# A lower bound that keeps the on-site repulsion, by freezing one spin at a time: H₇⁻ on a triangular lattice with spacing 0.75 Å

H₇⁻, on the sites (0,0), (0,1), (0,2), (1,0), (1,2), (2,0), (2,1) of a triangular lattice (axes at 60°) with spacing 0.75 Å. We keep all 8 electrons, in 7 atom-centred combinations of RHF/STO-6G orbitals. They are 1 = s(H1), 2 = s(H2), 3 = s(H3), 4 = s(H4), 5 = s(H5), 6 = s(H6), 7 = s(H7). Only the Coulomb integrals (pp|qq) are kept, and the mean field of the others is included in h.

H = Σ h_pq E_pq + ½ Σ (pq|rs) (E_pq E_rs − δ_qr E_ps), where E_pq = a†_p↑ a_q↑ + a†_p↓ a_q↓. It is defined by these rounded integrals, in units of 10 millihartree, with h_pq = h_qp and (pq|rs) = (qp|rs) = (rs|pq). Any others are zero.
h11 = −249, h22 = −299, h33 = −269, h44 = −299, h55 = −263, h66 = −269, h77 = −263, h12 = −37, h13 = 11, h14 = −37, h16 = 11, h23 = −52, h24 = −36, h25 = 9, h26 = 4, h27 = −10, h34 = 4, h35 = −49, h36 = −6, h37 = 9, h45 = −10, h46 = −52, h47 = 9, h56 = 9, h57 = −48, h67 = −49
(11|11) = 91, (11|22) = 54, (11|33) = 31, (11|44) = 54, (11|55) = 24, (11|66) = 31, (11|77) = 24, (22|22) = 104, (22|33) = 58, (22|44) = 56, (22|55) = 36, (22|66) = 35, (22|77) = 31, (33|33) = 98, (33|44) = 35, (33|55) = 55, (33|66) = 30, (33|77) = 35, (44|44) = 104, (44|55) = 31, (44|66) = 58, (44|77) = 36, (55|55) = 97, (55|66) = 35, (55|77) = 55, (66|66) = 98, (66|77) = 55, (77|77) = 97

Proved bounds are rounded outwards, gaps and percentages come from the printed bounds, and a number after “at most” is rounded up. Means, estimates and other approximate numbers below are rounded one at a time, so a list of them can miss its exact total in the last digit, and one that shows as zero may just be small.

The aim is to bound the lowest energy E of 8 electrons from below, by an argument whose matrices have only one row for each orbital. Write n1 = E_11, T12 = E_12 + E_21 and so on, and |A|² = A†A.

## A trial state

For an upper bound use a Gutzwiller state ψ. Start from the determinant with these molecular orbitals, given as unnormalized combinations of orbitals 1 to 7:
two electrons in each of (1, −6, 2, −6, 25, 2, 25), (−5, 35, 50, 7, 15, −2, −9), (−5, 7, −2, 35, −9, 50, 15) and (25, 8, −5, 8, 2, −5, 2)
Expand it in occupations of the original orbitals, and multiply each term by g_p for every doubly occupied p, with g = (0.75, 0.9, 0.85, 0.9, 0.85, 0.85, 0.85).
Summing exactly over its 1024 determinants gives, for the occupations and the main hops,
⟨n1⟩ ≈ 1.46, ⟨n2⟩ ≈ 0.90, ⟨n3⟩ ≈ 1.27, ⟨n4⟩ ≈ 0.90, ⟨n5⟩ ≈ 1.10, ⟨n6⟩ ≈ 1.27, ⟨n7⟩ ≈ 1.10, ⟨T12⟩ ≈ 0.82, ⟨T13⟩ ≈ −0.89, ⟨T14⟩ ≈ 0.82, ⟨T16⟩ ≈ −0.89, ⟨T23⟩ ≈ 1.42, ⟨T24⟩ ≈ 0.95, ⟨T25⟩ ≈ 0.12, ⟨T27⟩ ≈ −0.57, ⟨T35⟩ ≈ 0.84, ⟨T36⟩ ≈ −0.05, ⟨T37⟩ ≈ −0.36, ⟨T45⟩ ≈ −0.57, ⟨T46⟩ ≈ 1.42, ⟨T47⟩ ≈ 0.12, ⟨T56⟩ ≈ −0.36, ⟨T57⟩ ≈ 1.62, ⟨T67⟩ ≈ 0.84
The one-electron part of H has the mean −2578.47 and the repulsion 1228.04, both rounded up, so E ≤ −1350.43.

## Dropping the fluctuations

Measure the charges from round values near their means, δn = n − (1.4, 0.9, 1.3, 0.9, 1.1, 1.3, 1.1), and let W = ½ Σ (pp|qq) δn_p δn_q, summed over all p and q. Then
H − W = −1549.54 + 63.5 n1 + 63.2 n2 + 74.5 n3 + 63.2 n4 + 66.6 n5 + 74.5 n6 + 66.6 n7 − 37 T12 + 11 T13 − 37 T14 + 11 T16 − 52 T23 − 36 T24 + 9 T25 + 4 T26 − 10 T27 + 4 T34 − 49 T35 − 6 T36 + 9 T37 − 10 T45 − 52 T46 + 9 T47 + 9 T56 − 48 T57 − 49 T67
Call the matrix of this one-electron operator F. Its eigenvalues, rounded down and checked exactly, are −28.8, 4.8, 19.27, 66.47, 87.58, 135.31 and 187.43. The Coulomb matrix (pp|qq) is positive definite, so dropping W and filling the lowest levels gives Onsager's bound, E ≥ −1549.54 − 2·28.8 + 2·4.8 + 2·19.27 + 2·66.47 = −1426.06.

That is about 75.63 below the upper bound, and ⟨W⟩ in ψ accounts for 71.79 of it, because hopping keeps the charges fluctuating:
⟨δn1²⟩ ≈ 0.35, ⟨δn2²⟩ ≈ 0.46, ⟨δn3²⟩ ≈ 0.42, ⟨δn4²⟩ ≈ 0.46, ⟨δn5²⟩ ≈ 0.44, ⟨δn6²⟩ ≈ 0.42, ⟨δn7²⟩ ≈ 0.44

## How much on-site repulsion can be kept

The next argument can handle on-site terms ½ u_p δn_p², so take as much of them out of W as leaves the rest a sum of squares. Then Σ u_p c_p² can't exceed Σ (pp|qq) c_p c_q for any charges c that add up to zero. The tightest limits from moving one charge between two orbitals, along with the tightest for each orbital, are
u1 + u2 ≤ 87, u2 + u3 ≤ 86, u3 + u5 ≤ 85, u4 + u6 ≤ 86, u5 + u7 ≤ 84, u6 + u7 ≤ 85
W is smallest on a pattern of charges near c = (0, 1, −1, −1, 1, 1, −1), which gives the limit u2 + u3 + u4 + u5 + u6 + u7 ≤ 164.
Each unit of u_p gains about ½ ⟨δn_p²⟩, and the estimates here use unrounded values. Equal values can go up to about 27.2, for an estimated gain of 40.4. By this estimate, it is better to spend where the fluctuation is largest for its coefficient in these limits. Within the limits from every possible c, we maximize a weighted sum of the √(u_p + ū), where ū is the limit for equal values. We try weighting by the fluctuations, and then by how fast each u_p raises the next argument's bound, and keep the u with the higher bound. Tuning numerically gives
u = (45, 28, 26, 28, 27, 26, 27), with an estimated gain of 43.4.
The δn add up to zero, so eliminate δn7 from W′ = W − ½ Σ u_p δn_p² and complete the square in each of the others in turn. The weights are about 34, 7.0, 9.6, 5.4, 2.0 and 0.68, all positive, so W′ ≥ 0, and dropping it leaves a Hubbard model.

## Freezing one spin at a time

Let z_p = n_p − 1 and s_pσ = 2 a†_pσ a_pσ − 1, which is ±1. Then ½ u_p z_p² = Δ_p (1 + s_p↑ s_p↓), with Δ = u/4. Following Langer and Mattis, give half of this interaction to each spin. The up electrons then move in a potential ±Δ_p that the down electrons set:
K↑ = Σ M_pq (a†_p↑ a_q↑ − ½ δ_pq), with M_pq = f_pq + δ_pq Δ_p s_p↓,
and likewise for K↓. Off the diagonal, f = F. On it, f_pp = F_pp − u_p z̄_p − μ − v_p, where z̄ = z − δn is roughly the mean of z, and μ is a chemical potential, which is tuned, and usually puts zero between the filled and empty eigenvalues of f, or near a half-filled one. The terms v_p z_p are held back to cancel ones that the squares will produce, so v is adjusted to match those, both before and after the squares are rounded. Take
Δ = (11.25, 7, 6.5, 7, 6.75, 6.5, 6.75)
z̄ = (0.4, −0.1, 0.3, −0.1, 0.1, 0.3, 0.1)
μ = 76
v = (−5.3, 0.8, −1.7, 1.1, −1.2, −1.1, −0.9)
Then f has the diagonal (−25.2, −10.8, −7.6, −11.1, −10.9, −8.2, −11.2). The constant gains tr F + Σ Δ + ½ Σ u z̄² + μ Σ z, and becomes −1549.54 + 472.1 + 51.75 + 6.49 + 76 = −943.2. So
H ≥ K↑ + K↓ − 943.2 − 5.3 z1 + 0.8 z2 − 1.7 z3 + 1.1 z4 − 1.2 z5 − 1.1 z6 − 0.9 z7

For two vectors χ and φ, let C = Σ χ_p a_p↑ and B = Σ (Mφ)_p a_p↑. The s_p↓ commute with every a_q↑, so B†B + BB† is just |Mφ|², and the terms with six fermion operators cancel between these two squares:
|wC + B|² + |wC† − B†|² = w² |χ|² + |Mφ|² + w ([C†, B] + [B†, C])
If the χ and φ run over dual bases, the commutators add up to 4K↑. Since s² = 1, |Mφ|² = φ·Qφ + 2 Σ Δ_p φ_p (fφ)_p s_p↓, where Q = f² + Δ². So, dividing by 4w and adding the two spins,
K↑ + K↓ ≥ −Σ (w |χ|² + φ·Qφ/w)/2 − Σ r_p z_p, with r_p = Δ_p Σ φ_p (fφ)_p/w,
where the unlabelled sums run over the basis, and each member has its own w > 0. Call the first sum the cost. The lower triangle of Q, rounded, is
1: 3742
2: 2136, 5732
3: 1349, −149, 5459
4: 2147, 1561, 2273, 5738
5: −403, 3229, −88, −1200, 5131
6: 1343, 2272, −1082, −102, 3030, 5468
7: −403, −1200, 3033, 3223, −1, −43, 5138

## Choosing the basis

The simplest choice makes χ = φ each orbital in turn, with w = √Q_pp. The cost is then about 61.2 + 75.7 + 73.9 + 75.8 + 71.6 + 73.9 + 71.7 = 503.8, which would give about −1447.0 if the terms in z still cancelled. That wastes the off-diagonal part of Q. Replacing the basis vector φ⁽ᵏ⁾ by φ⁽ᵏ⁾ − x φ⁽ʲ⁾, and χ⁽ʲ⁾ by χ⁽ʲ⁾ + x χ⁽ᵏ⁾, keeps the bases dual. To second order it is best at x = Q_jk/(w_j (w_j + w_k)), where it gains Q_jk²/(2 w_j w_k (w_j + w_k)). These are the pairs with a Q_jk that is not rounded to zero, or the twelve largest if there are more, worked out from the unrounded Q.

| j, k | x | estimated gain |
| --- | --- | --- |
| 1, 2 | 0.26 | 3.60 |
| 1, 3 | 0.16 | 1.49 |
| 1, 4 | 0.26 | 3.63 |
| 1, 6 | 0.16 | 1.47 |
| 2, 4 | 0.14 | 1.40 |
| 2, 5 | 0.29 | 6.52 |
| 2, 6 | 0.20 | 3.08 |
| 2, 7 | −0.11 | 0.90 |
| 3, 4 | 0.21 | 3.09 |
| 3, 7 | 0.28 | 5.97 |
| 4, 7 | 0.29 | 6.49 |
| 5, 6 | 0.29 | 5.95 |

No basis can bring the cost below the trace of √Q, which is about 440.4. That is reached when Σ w χχᵀ = √Q, so take the χ from completing squares in √Q, which to first order gives the x above. We choose the basis before the last adjustment of v, and so with a Q slightly different from the one shown. The dual vectors φ form a triangular matrix. Round it to one decimal, move entries below its diagonal by 0.1 where that lowers the cost, and drop those that gain almost nothing. The χ are then the exact duals of the φ, and are shown rounded. Each w is near √(φ·Qφ/|χ|²), and each cost (w |χ|² + φ·Qφ/w)/2 is rounded up.

| φ | χ | φ·Qφ | w | cost |
| --- | --- | --- | --- | --- |
| (1, 0, 0, 0, 0, 0, 0) | (1, 0.3, 0.27, 0.287, −0.109, 0.19, −0.181) | 3741.6 | 53 | 70.44 |
| (−0.3, 1, 0, 0, 0, 0, 0) | (0, 1, −0.1, 0.19, 0.433, 0.1555, −0.1706) | 4787 | 61 | 78.49 |
| (−0.3, 0.1, 1, 0, 0, 0, 0) | (0, 0, 1, 0.1, 0.07, −0.155, 0.3655) | 4885.6 | 65 | 75.69 |
| (−0.2, −0.2, −0.1, 1, 0, 0, 0) | (0, 0, 0, 1, −0.3, −0.05, 0.505) | 4453 | 57 | 77.47 |
| (0.2, −0.5, −0.1, 0.3, 1, 0, 0) | (0, 0, 0, 0, 1, 0.5, 0.35) | 2349 | 41 | 56.79 |
| (−0.3, 0.1, 0.2, −0.1, −0.5, 1, 0) | (0, 0, 0, 0, 0, 1, 0.1) | 2792 | 53 | 53.11 |
| (0.3, 0.4, −0.3, −0.6, −0.3, −0.1, 1) | (0, 0, 0, 0, 0, 0, 1) | 879.03 | 30 | 29.66 |

They give r ≈ (−5.245, 0.831, −1.695, 1.114, −1.200, −1.141, −0.900). Since |z_p| ≤ 1, what is left of Σ (v_p − r_p) z_p is at least −0.15. Hence
E ≥ −943.2 − 70.44 − 78.49 − 75.69 − 77.47 − 56.79 − 53.11 − 29.66 − 0.15 = −1385
which closes 54% of the gap between Onsager's bound and the upper bound.

## Where the slack is

The lower bound is at most 34.57 below the upper bound. Evaluating each nonnegative part in ψ shows where that slack lies.

| part | slack |
| --- | --- |
| W′, the repulsion that was dropped | 28.42 |
| the squares of the first row | 0.77 |
| the squares of the second row | 0.42 |
| the squares of the third row | 0.64 |
| the squares of the fourth row | 0.52 |
| the squares of the fifth row | 0.89 |
| the squares of the sixth row | 1.53 |
| the squares of the seventh row | 1.21 |
| rounding, and the leftover terms in z | 0.18 |
| rounding of the total and of the rows above | −0.01 |

## Result

So −1385.00 ≤ E ≤ −1350.43 is proved for this Hamiltonian. The window is 34.57 wide (about 346 millihartree). Diagonalizing in floating point gives E ≈ −1352.89, which isn't part of the proof.

# The same method for H₇⁻ on a triangular lattice with spacing 1.15 Å

H₇⁻, on the sites (0,0), (0,1), (0,2), (1,0), (1,2), (2,0), (2,1) of a triangular lattice (axes at 60°) with spacing 1.15 Å. We keep all 8 electrons, in 7 atom-centred combinations of RHF/STO-6G orbitals. They are 1 = s(H1), 2 = s(H2), 3 = s(H3), 4 = s(H4), 5 = s(H5), 6 = s(H6), 7 = s(H7). Only the Coulomb integrals (pp|qq) are kept, and the mean field of the others is included in h.

H = Σ h_pq E_pq + ½ Σ (pq|rs) (E_pq E_rs − δ_qr E_ps), where E_pq = a†_p↑ a_q↑ + a†_p↓ a_q↓. It is defined by these rounded integrals, in units of 10 millihartree, with h_pq = h_qp and (pq|rs) = (qp|rs) = (rs|pq). Any others are zero.
h11 = −204, h22 = −240, h33 = −221, h44 = −240, h55 = −216, h66 = −221, h77 = −216, h12 = −19, h13 = 5, h14 = −19, h16 = 5, h23 = −24, h24 = −18, h25 = 3, h26 = 1, h27 = −2, h34 = 1, h35 = −23, h36 = −2, h37 = 3, h45 = −2, h46 = −24, h47 = 3, h56 = 3, h57 = −22, h67 = −23
(11|11) = 84, (11|22) = 41, (11|33) = 22, (11|44) = 41, (11|55) = 17, (11|66) = 22, (11|77) = 17, (22|22) = 89, (22|33) = 43, (22|44) = 42, (22|55) = 26, (22|66) = 25, (22|77) = 22, (33|33) = 86, (33|44) = 25, (33|55) = 42, (33|66) = 22, (33|77) = 25, (44|44) = 89, (44|55) = 22, (44|66) = 43, (44|77) = 26, (55|55) = 86, (55|66) = 25, (55|77) = 42, (66|66) = 86, (66|77) = 42, (77|77) = 86

The aim is to bound the lowest energy E of 8 electrons from below, by an argument whose matrices have only one row for each orbital.

## A trial state

For an upper bound use a Gutzwiller state ψ. Start from the determinant with these molecular orbitals, given as unnormalized combinations of orbitals 1 to 7:
two electrons in each of (1, −5, 1, −5, 20, 1, 20), (−2, 13, 20, 2, 6, −1, −3), (−2, 2, −1, 13, −3, 20, 6) and (20, 7, −3, 7, 1, −3, 1)
Expand it in occupations of the original orbitals, and multiply each term by g_p for every doubly occupied p, with g = (0.6, 0.75, 0.7, 0.75, 0.7, 0.7, 0.7).
Summing exactly over its 1024 determinants gives, for the occupations and the main hops,
⟨n1⟩ ≈ 1.44, ⟨n2⟩ ≈ 0.91, ⟨n3⟩ ≈ 1.29, ⟨n4⟩ ≈ 0.91, ⟨n5⟩ ≈ 1.09, ⟨n6⟩ ≈ 1.29, ⟨n7⟩ ≈ 1.09, ⟨T12⟩ ≈ 0.82, ⟨T13⟩ ≈ −0.86, ⟨T14⟩ ≈ 0.82, ⟨T16⟩ ≈ −0.86, ⟨T23⟩ ≈ 1.40, ⟨T24⟩ ≈ 0.88, ⟨T35⟩ ≈ 0.77, ⟨T46⟩ ≈ 1.40, ⟨T57⟩ ≈ 1.59, ⟨T67⟩ ≈ 0.77
The one-electron part of H has the mean −1959.51 and the repulsion 925.70, both rounded up, so E ≤ −1033.81.

## Dropping the fluctuations

Measure the charges from round values near their means, δn = n − (1.4, 0.9, 1.3, 0.9, 1.1, 1.3, 1.1), and let W = ½ Σ (pp|qq) δn_p δn_q, summed over all p and q. Then
H − W = −1207.37 + 40 n1 + 32 n2 + 42.1 n3 + 32 n4 + 35.9 n5 + 42.1 n6 + 35.9 n7 − 19 T12 + 5 T13 − 19 T14 + 5 T16 − 24 T23 − 18 T24 + 3 T25 + T26 − 2 T27 + T34 − 23 T35 − 2 T36 + 3 T37 − 2 T45 − 24 T46 + 3 T47 + 3 T56 − 22 T57 − 23 T67
Its eigenvalues, rounded down and checked exactly, are −10.53, 5.86, 14.59, 40.37, 48.75, 72.28 and 88.65. The Coulomb matrix (pp|qq) is positive definite, so dropping W and filling the lowest levels gives Onsager's bound, E ≥ −1207.37 − 2·10.53 + 2·5.86 + 2·14.59 + 2·40.37 = −1106.79.

That is about 72.98 below the upper bound, and ⟨W⟩ in ψ accounts for 64.02 of it, because hopping keeps the charges fluctuating:
⟨δn1²⟩ ≈ 0.33, ⟨δn2²⟩ ≈ 0.40, ⟨δn3²⟩ ≈ 0.36, ⟨δn4²⟩ ≈ 0.40, ⟨δn5²⟩ ≈ 0.37, ⟨δn6²⟩ ≈ 0.36, ⟨δn7²⟩ ≈ 0.37

## How much on-site repulsion can be kept

The next argument can handle on-site terms ½ u_p δn_p², so take as much of them out of W as leaves the rest a sum of squares. Then Σ u_p c_p² can't exceed Σ (pp|qq) c_p c_q for any charges c that add up to zero. The tightest limits from moving one charge between two orbitals, along with the tightest for each orbital, are
u1 + u2 ≤ 91, u2 + u3 ≤ 89, u3 + u5 ≤ 88, u4 + u6 ≤ 89, u5 + u7 ≤ 88, u6 + u7 ≤ 88
W is smallest on a pattern of charges near c = (0, 1, −1, −1, 1, 1, −1), which gives the limit u2 + u3 + u4 + u5 + u6 + u7 ≤ 186.
Equal values can go up to about 30.9, for an estimated gain of 39.9. Tuning numerically gives
u = (49, 31, 31, 31, 29, 31, 29), with an estimated gain of 42.3.
With these values, the rest of W is smallest on a pattern of charges near c = (3, −2, 1, −2, 0, 1, −1), which gives the limit 9 u1 + 4 u2 + u3 + 4 u4 + u6 + u7 ≤ 798.
The δn add up to zero, so eliminate δn7 from W′ = W − ½ Σ u_p δn_p² and complete the square in each of the others in turn. The weights are about 29, 5.5, 8.5, 4.1, 2.5 and 1.2, all positive, so W′ ≥ 0, and dropping it leaves a Hubbard model.

## Freezing one spin at a time

Take
Δ = (12.25, 7.75, 7.75, 7.75, 7.25, 7.75, 7.25)
z̄ = (0.4, −0.1, 0.3, −0.1, 0.1, 0.3, 0.1)
μ = 43
v = (−5.8, −0.1, −1.8, 0.3, −0.9, −1.7, −1.5)
Then f has the diagonal (−16.8, −7.8, −8.4, −8.2, −9.1, −8.5, −8.5). The constant gains tr F + Σ Δ + ½ Σ u z̄² + μ Σ z, and becomes −1207.37 + 260 + 57.75 + 7.31 + 43 = −839.31. So
H ≥ K↑ + K↓ − 839.31 − 5.8 z1 − 0.1 z2 − 1.8 z3 + 0.3 z4 − 0.9 z5 − 1.7 z6 − 1.5 z7

The lower triangle of Q, rounded, is
1: 1204
2: 694, 1396
3: 301, 199, 1275
4: 702, 589, 423, 1402
5: −119, 584, 257, −180, 1170
6: 301, 424, −127, 211, 550, 1276
7: −119, −182, 552, 585, 237, 245, 1160

## Choosing the basis

The simplest choice makes χ = φ each orbital in turn, with w = √Q_pp. The cost is then about 34.7 + 37.4 + 35.7 + 37.4 + 34.2 + 35.7 + 34.1 = 249.2, which would give about −1088.5 if the terms in z still cancelled. That wastes the off-diagonal part of Q. These are the pairs with a Q_jk that is not rounded to zero, or the twelve largest if there are more, worked out from the unrounded Q.

| j, k | x | estimated gain |
| --- | --- | --- |
| 1, 2 | 0.28 | 2.58 |
| 1, 3 | 0.12 | 0.52 |
| 1, 4 | 0.28 | 2.63 |
| 1, 6 | 0.12 | 0.52 |
| 2, 4 | 0.21 | 1.66 |
| 2, 5 | 0.22 | 1.87 |
| 2, 6 | 0.16 | 0.92 |
| 3, 4 | 0.16 | 0.92 |
| 3, 5 | 0.10 | 0.39 |
| 3, 7 | 0.22 | 1.80 |
| 4, 7 | 0.22 | 1.88 |
| 5, 6 | 0.23 | 1.77 |

No basis can bring the cost below the trace of √Q, which is about 224.9. That is reached when Σ w χχᵀ = √Q, so take the χ from completing squares in √Q, which to first order gives the x above.

| φ | χ | φ·Qφ | w | cost |
| --- | --- | --- | --- | --- |
| (1, 0, 0, 0, 0, 0, 0) | (1, 0.3, 0.2, 0.28, −0.096, 0.159, −0.141) | 1204 | 31 | 39 |
| (−0.3, 1, 0, 0, 0, 0, 0) | (0, 1, 0, 0.2, 0.36, 0.128, −0.135) | 1088 | 30 | 36.2 |
| (−0.2, 0, 1, 0, 0, 0, 0) | (0, 0, 1, 0.1, 0.18, −0.14, 0.26) | 1202 | 33 | 36.86 |
| (−0.2, −0.2, −0.1, 1, 0, 0, 0) | (0, 0, 0, 1, −0.2, 0.04, 0.364) | 993.5 | 29 | 34.16 |
| (0.2, −0.4, −0.2, 0.2, 1, 0, 0) | (0, 0, 0, 0, 1, 0.3, 0.23) | 684 | 24 | 27.97 |
| (−0.2, 0, 0.2, −0.1, −0.3, 1, 0) | (0, 0, 0, 0, 0, 1, 0.1) | 883 | 30 | 29.87 |
| (0.2, 0.3, −0.2, −0.4, −0.2, −0.1, 1) | (0, 0, 0, 0, 0, 0, 1) | 455.6 | 21 | 21.35 |

They give r ≈ (−5.83, −0.10, −1.78, 0.26, −0.96, −1.75, −1.45). Since |z_p| ≤ 1, what is left of Σ (v_p − r_p) z_p is at least −0.25. Hence
E ≥ −839.31 − 39 − 36.2 − 36.86 − 34.16 − 27.97 − 29.87 − 21.35 − 0.25 = −1064.97
which closes 57% of the gap between Onsager's bound and the upper bound.

## Where the slack is

The lower bound is at most 31.16 below the upper bound.

| part | slack |
| --- | --- |
| W′, the repulsion that was dropped | 21.74 |
| the squares of the first row | 1.67 |
| the squares of the second row | 0.68 |
| the squares of the third row | 1.26 |
| the squares of the fourth row | 0.71 |
| the squares of the fifth row | 1.34 |
| the squares of the sixth row | 1.69 |
| the squares of the seventh row | 1.76 |
| rounding, and the leftover terms in z | 0.30 |
| rounding of the total and of the rows above | 0.01 |

## Result

So −1064.97 ≤ E ≤ −1033.81 is proved for this Hamiltonian. The window is 31.16 wide (about 312 millihartree). Diagonalizing in floating point gives E ≈ −1036.72, which isn't part of the proof.

# The same method for H₇⁻ on a triangular lattice with spacing 1.70 Å

H₇⁻, on the sites (0,0), (0,1), (0,2), (1,0), (1,2), (2,0), (2,1) of a triangular lattice (axes at 60°) with spacing 1.70 Å. We keep all 8 electrons, in 7 atom-centred combinations of RHF/STO-6G orbitals. They are 1 = s(H1), 2 = s(H2), 3 = s(H3), 4 = s(H4), 5 = s(H5), 6 = s(H6), 7 = s(H7). Only the Coulomb integrals (pp|qq) are kept, and the mean field of the others is included in h.

H = Σ h_pq E_pq + ½ Σ (pq|rs) (E_pq E_rs − δ_qr E_ps), where E_pq = a†_p↑ a_q↑ + a†_p↓ a_q↓. It is defined by these rounded integrals, in units of 10 millihartree, with h_pq = h_qp and (pq|rs) = (qp|rs) = (rs|pq). Any others are zero.
h11 = −162, h22 = −189, h33 = −175, h44 = −189, h55 = −171, h66 = −175, h77 = −171, h12 = −9, h13 = 1, h14 = −9, h16 = 1, h23 = −10, h24 = −8, h25 = 1, h35 = −10, h37 = 1, h46 = −10, h47 = 1, h56 = 1, h57 = −10, h67 = −10
(11|11) = 80, (11|22) = 30, (11|33) = 15, (11|44) = 30, (11|55) = 12, (11|66) = 15, (11|77) = 12, (22|22) = 81, (22|33) = 31, (22|44) = 30, (22|55) = 18, (22|66) = 18, (22|77) = 15, (33|33) = 80, (33|44) = 18, (33|55) = 31, (33|66) = 15, (33|77) = 18, (44|44) = 81, (44|55) = 15, (44|66) = 31, (44|77) = 18, (55|55) = 80, (55|66) = 18, (55|77) = 30, (66|66) = 80, (66|77) = 31, (77|77) = 80

The aim is to bound the lowest energy E of 8 electrons from below, by an argument whose matrices have only one row for each orbital.

## A trial state

For an upper bound use a Gutzwiller state ψ. Start from the determinant with these molecular orbitals, given as unnormalized combinations of orbitals 1 to 7:
two electrons in each of (1, −9, 2, −9, 50, 2, 50), (−5, 29, 50, 4, 10, −1, −6), (−5, 4, −1, 29, −6, 50, 10) and (50, 15, −7, 15, 3, −7, 3)
Expand it in occupations of the original orbitals, and multiply each term by g_p for every doubly occupied p, with g = (0.3, 0.55, 0.35, 0.55, 0.4, 0.35, 0.4).
Summing exactly over its 1024 determinants gives, for the occupations and the main hops,
⟨n1⟩ ≈ 1.35, ⟨n2⟩ ≈ 1.06, ⟨n3⟩ ≈ 1.21, ⟨n4⟩ ≈ 1.06, ⟨n5⟩ ≈ 1.05, ⟨n6⟩ ≈ 1.21, ⟨n7⟩ ≈ 1.05, ⟨T12⟩ ≈ 0.73, ⟨T14⟩ ≈ 0.73, ⟨T23⟩ ≈ 1.24, ⟨T24⟩ ≈ 0.70, ⟨T35⟩ ≈ 0.44, ⟨T46⟩ ≈ 1.24, ⟨T57⟩ ≈ 1.31, ⟨T67⟩ ≈ 0.44
The one-electron part of H has the mean −1470.753 and the repulsion 677.923, both rounded up, so E ≤ −792.83.

## Dropping the fluctuations

Measure the charges from round values near their means, δn = n − (1.3, 1.1, 1.2, 1.1, 1, 1.2, 1.1), and let W = ½ Σ (pp|qq) δn_p δn_q, summed over all p and q. Then
H − W = −954.54 + 29.2 n1 + 24.9 n2 + 23.2 n3 + 25.2 n4 + 12.7 n5 + 24.5 n6 + 17.7 n7 − 9 T12 + T13 − 9 T14 + T16 − 10 T23 − 8 T24 + T25 − 10 T35 + T37 − 10 T46 + T47 + T56 − 10 T57 − 10 T67
Its eigenvalues, rounded down and checked exactly, are 0.41, 6.92, 11.5, 26.56, 28.54, 40.68 and 42.75. The Coulomb matrix (pp|qq) is positive definite, so dropping W and filling the lowest levels gives Onsager's bound, E ≥ −954.54 + 2·0.41 + 2·6.92 + 2·11.5 + 2·26.56 = −863.76.

That is about 70.93 below the upper bound, and ⟨W⟩ in ψ accounts for 46.40 of it, because hopping keeps the charges fluctuating:
⟨δn1²⟩ ≈ 0.27, ⟨δn2²⟩ ≈ 0.29, ⟨δn3²⟩ ≈ 0.24, ⟨δn4²⟩ ≈ 0.29, ⟨δn5²⟩ ≈ 0.19, ⟨δn6²⟩ ≈ 0.24, ⟨δn7²⟩ ≈ 0.19

## How much on-site repulsion can be kept

The next argument can handle on-site terms ½ u_p δn_p², so take as much of them out of W as leaves the rest a sum of squares. Then Σ u_p c_p² can't exceed Σ (pp|qq) c_p c_q for any charges c that add up to zero. The tightest limits from moving one charge between two orbitals, along with the tightest for each orbital, are
u1 + u2 ≤ 101, u2 + u3 ≤ 99, u3 + u5 ≤ 98, u4 + u6 ≤ 99, u5 + u7 ≤ 100, u6 + u7 ≤ 98
W is smallest on a pattern of charges near c = (0, 1, −1, −1, 1, 1, −1), which gives the limit u2 + u3 + u4 + u5 + u6 + u7 ≤ 240.
Equal values can go up to about 40.0, for an estimated gain of 34.0. Tuning numerically gives
u = (50, 40, 40, 40, 39, 40, 39), with an estimated gain of 35.2.
The δn add up to zero, so eliminate δn7 from W′ = W − ½ Σ u_p δn_p² and complete the square in each of the others in turn. The weights are about 24, 5.4, 5.4, 5.1, 1.0 and 0.56, all positive, so W′ ≥ 0, and dropping it leaves a Hubbard model.

## Freezing one spin at a time

Take
Δ = (12.5, 10, 10, 10, 9.75, 10, 9.75)
z̄ = (0.3, 0.1, 0.2, 0.1, 0, 0.2, 0.1)
μ = 24
v = (−3, 0, −2.5, −0.1, −2.9, −2.3, −2.6)
Then f has the diagonal (−6.8, −3.1, −6.3, −2.7, −8.4, −5.2, −7.6). The constant gains tr F + Σ Δ + ½ Σ u z̄² + μ Σ z, and becomes −954.54 + 157.4 + 72 + 4.445 + 24 = −696.695. So
H ≥ K↑ + K↓ − 696.695 − 3 z1 − 2.5 z3 − 0.1 z4 − 2.9 z5 − 2.3 z6 − 2.6 z7

The lower triangle of Q, rounded, is
1: 366
2: 151, 356
3: 77, 75, 342
4: 148, 127, 72, 353
5: −18, 89, 127, −28, 368
6: 78, 72, −19, 60, 86, 329
7: −18, −28, 86, 90, 140, 108, 355

## Choosing the basis

The simplest choice makes χ = φ each orbital in turn, with w = √Q_pp. The cost is then about 19.1 + 18.9 + 18.5 + 18.8 + 19.2 + 18.1 + 18.8 = 131.4, which would give about −828.1 if the terms in z still cancelled. That wastes the off-diagonal part of Q. These are the pairs with a Q_jk that is not rounded to zero, or the twelve largest if there are more, worked out from the unrounded Q.

| j, k | x | estimated gain |
| --- | --- | --- |
| 1, 2 | 0.21 | 0.83 |
| 1, 3 | 0.11 | 0.22 |
| 1, 4 | 0.20 | 0.80 |
| 1, 6 | 0.11 | 0.23 |
| 2, 4 | 0.18 | 0.61 |
| 2, 5 | 0.12 | 0.28 |
| 3, 5 | 0.18 | 0.60 |
| 3, 7 | 0.12 | 0.29 |
| 4, 7 | 0.13 | 0.30 |
| 5, 6 | 0.12 | 0.29 |
| 5, 7 | 0.19 | 0.71 |
| 6, 7 | 0.16 | 0.46 |

No basis can bring the cost below the trace of √Q, which is about 124.9. That is reached when Σ w χχᵀ = √Q, so take the χ from completing squares in √Q, which to first order gives the x above.

| φ | χ | φ·Qφ | w | cost |
| --- | --- | --- | --- | --- |
| (1, 0, 0, 0, 0, 0, 0) | (1, 0.2, 0.12, 0.232, −0.059, 0.102, −0.073) | 366.5 | 18 | 20.33 |
| (−0.2, 1, 0, 0, 0, 0, 0) | (0, 1, 0.1, 0.11, 0.21, 0.11, −0.1) | 310 | 17 | 18.37 |
| (−0.1, −0.1, 1, 0, 0, 0, 0) | (0, 0, 1, 0.1, 0.19, −0.08, 0.14) | 321.6 | 17 | 18.58 |
| (−0.2, −0.1, −0.1, 1, 0, 0, 0) | (0, 0, 0, 1, −0.1, −0.01, 0.178) | 286.7 | 17 | 17.29 |
| (0.1, −0.2, −0.2, 0.1, 1, 0, 0) | (0, 0, 0, 0, 1, 0.1, 0.22) | 299 | 17 | 17.8 |
| (−0.1, −0.1, 0.1, 0, −0.1, 1, 0) | (0, 0, 0, 0, 0, 1, 0.2) | 291.1 | 17 | 17.41 |
| (0.1, 0.2, −0.1, −0.2, −0.2, −0.2, 1) | (0, 0, 0, 0, 0, 0, 1) | 237.9 | 15 | 15.43 |

They give r ≈ (−3.060, −0.075, −2.520, −0.172, −2.876, −2.235, −2.535). Since |z_p| ≤ 1, what is left of Σ (v_p − r_p) z_p is at least −0.39. Hence
E ≥ −696.695 − 20.33 − 18.37 − 18.58 − 17.29 − 17.8 − 17.41 − 15.43 − 0.39 = −822.295
which closes 58% of the gap between Onsager's bound and the upper bound.

## Where the slack is

The lower bound is at most 29.47 below the upper bound.

| part | slack |
| --- | --- |
| W′, the repulsion that was dropped | 11.18 |
| the squares of the first row | 3.75 |
| the squares of the second row | 1.92 |
| the squares of the third row | 2.70 |
| the squares of the fourth row | 1.69 |
| the squares of the fifth row | 2.16 |
| the squares of the sixth row | 3.23 |
| the squares of the seventh row | 2.41 |
| rounding, and the leftover terms in z | 0.43 |

## Result

So, rounding outwards, −822.30 ≤ E ≤ −792.83 is proved for this Hamiltonian. The window is 29.47 wide (about 295 millihartree). Diagonalizing in floating point gives E ≈ −795.81, which isn't part of the proof.